A polyomino of 13 squares in the magnetic field B = 2

· ■ ■ ■ ·
■ ■ ■ ■ ■
■ ■ ■ ■ ■

These unit squares have the origin at the picture's lower left corner. Bound the lowest eigenvalue λ₁ of the continuum (−i∇ − A)², with curl A = B and hard walls.

Bounds, including that on |A|, are rounded outwards (lower ones down, upper ones up). Percentages come from the printed bounds.

The flux is 2×13/2π = 4.14 quanta. Take A = B(−0.6y + 0.7, 0.4x − 1).

hull corner | A/B | squared
(0, 0) | (0.7, −1) | 1.49
(5, 0) | (0.7, 1) | 1.49
(5, 2) | (−0.5, 1) | 1.25
(4, 3) | (−1.1, 0.6) | 1.57
(1, 3) | (−1.1, −0.6) | 1.57
(0, 2) | (−0.5, −1) | 1.25

So |A| ≤ 1.26B, and by the triangle inequality no √λₙ moves faster than 1.26 per unit of B. If the bound so carried for level n exceeds Ritz value n − 1, Lehmann–Goerisch restores tight lower bounds below n. Each step thus spends at least one level. At B = 0, where Lehmann–Goerisch starts the chain from Liu's bound on a higher level, 1.7832 ≤ λ₁ ≤ 1.7834. Each row carries one bound to the next field, checks it against the Ritz value below it, and encloses λ₁ there.

at the old B | new B | carried bound | Ritz | λ₁
λ₃₂ ≥ 39.68 | 0.18 | (√39.68 − 0.2268)² ≥ 36.87 | λ₃₁ ≤ 36.01 | 1.788 to 1.790
λ₂₉ ≥ 34.50 | 0.26 | (√34.50 − 0.1008)² ≥ 33.32 | λ₂₈ ≤ 32.93 | 1.795 to 1.796
λ₂₆ ≥ 31.52 | 0.36 | (√31.52 − 0.126)² ≥ 30.12 | λ₂₅ ≤ 29.71 | 1.806 to 1.807
λ₂₅ ≥ 29.54 | 0.38 | (√29.54 − 0.0252)² ≥ 29.26 | λ₂₄ ≤ 28.59 | 1.808 to 1.809
λ₂₃ ≥ 27.99 | 0.46 | (√27.99 − 0.1008)² ≥ 26.93 | λ₂₂ ≤ 26.74 | 1.820 to 1.821
λ₂₁ ≥ 26.16 | 0.54 | (√26.16 − 0.1008)² ≥ 25.13 | λ₂₀ ≤ 25.01 | 1.834 to 1.835
λ₂₀ ≥ 24.77 | 0.6 | (√24.77 − 0.0756)² ≥ 24.02 | λ₁₉ ≤ 23.60 | 1.846 to 1.847
λ₁₉ ≥ 23.48 | 0.7 | (√23.48 − 0.126)² ≥ 22.27 | λ₁₈ ≤ 22.11 | 1.869 to 1.870
λ₁₇ ≥ 21.42 | 0.8 | (√21.42 − 0.126)² ≥ 20.26 | λ₁₆ ≤ 20.03 | 1.895 to 1.896
λ₁₆ ≥ 19.96 | 0.86 | (√19.96 − 0.0756)² ≥ 19.29 | λ₁₅ ≤ 19.08 | 1.912 to 1.913
λ₁₄ ≥ 18.63 | 1.04 | (√18.63 − 0.2268)² ≥ 16.72 | λ₁₃ ≤ 16.64 | 1.971 to 1.972
λ₁₃ ≥ 16.58 | 1.12 | (√16.58 − 0.1008)² ≥ 15.76 | λ₁₂ ≤ 15.58 | 2.000 to 2.001
λ₁₂ ≥ 15.55 | 1.24 | (√15.55 − 0.1512)² ≥ 14.38 | λ₁₁ ≤ 14.27 | 2.048 to 2.049
λ₁₁ ≥ 14.21 | 1.32 | (√14.21 − 0.1008)² ≥ 13.46 | λ₁₀ ≤ 13.38 | 2.083 to 2.084
λ₁₀ ≥ 13.30 | 1.48 | (√13.30 − 0.2016)² ≥ 11.87 | λ₉ ≤ 11.79 | 2.157 to 2.158
λ₈ ≥ 11.60 | 1.64 | (√11.60 − 0.2016)² ≥ 10.26 | λ₇ ≤ 10.12 | 2.239 to 2.240
λ₇ ≥ 10.06 | 1.84 | (√10.06 − 0.252)² ≥ 8.524 | λ₆ ≤ 8.411 | 2.352 to 2.353
λ₆ ≥ 8.402 | 1.94 | (√8.402 − 0.126)² ≥ 7.687 | λ₅ ≤ 7.589 | 2.412 to 2.413
λ₅ ≥ 7.575 | 2 | (√7.575 − 0.0756)² ≥ 7.164 | λ₄ ≤ 6.173 | 2.44954 to 2.44965

After 19 steps with 1191 quintic functions (5.9 s), 2.44954 ≤ λ₁ ≤ 2.44965, a width of 0.017% of the magnetic shift, which is about 2.44965 − 1.7832 = 0.66645. Also 3.365 ≤ λ₂ ≤ 3.366 and 4.614 ≤ λ₃ ≤ 4.616. The Landau bound λ₁ ≥ B reaches 82% of λ₁, and the diamagnetic bound, which is the field-free 1.7832, reaches 73%. Uncertified, the field-free state has the position covariance C ≈ [0.563, 0; 0, 0.284], so its shift B² det C/tr C ≈ 0.755 in the best linear gauge is 1.13 times the true one.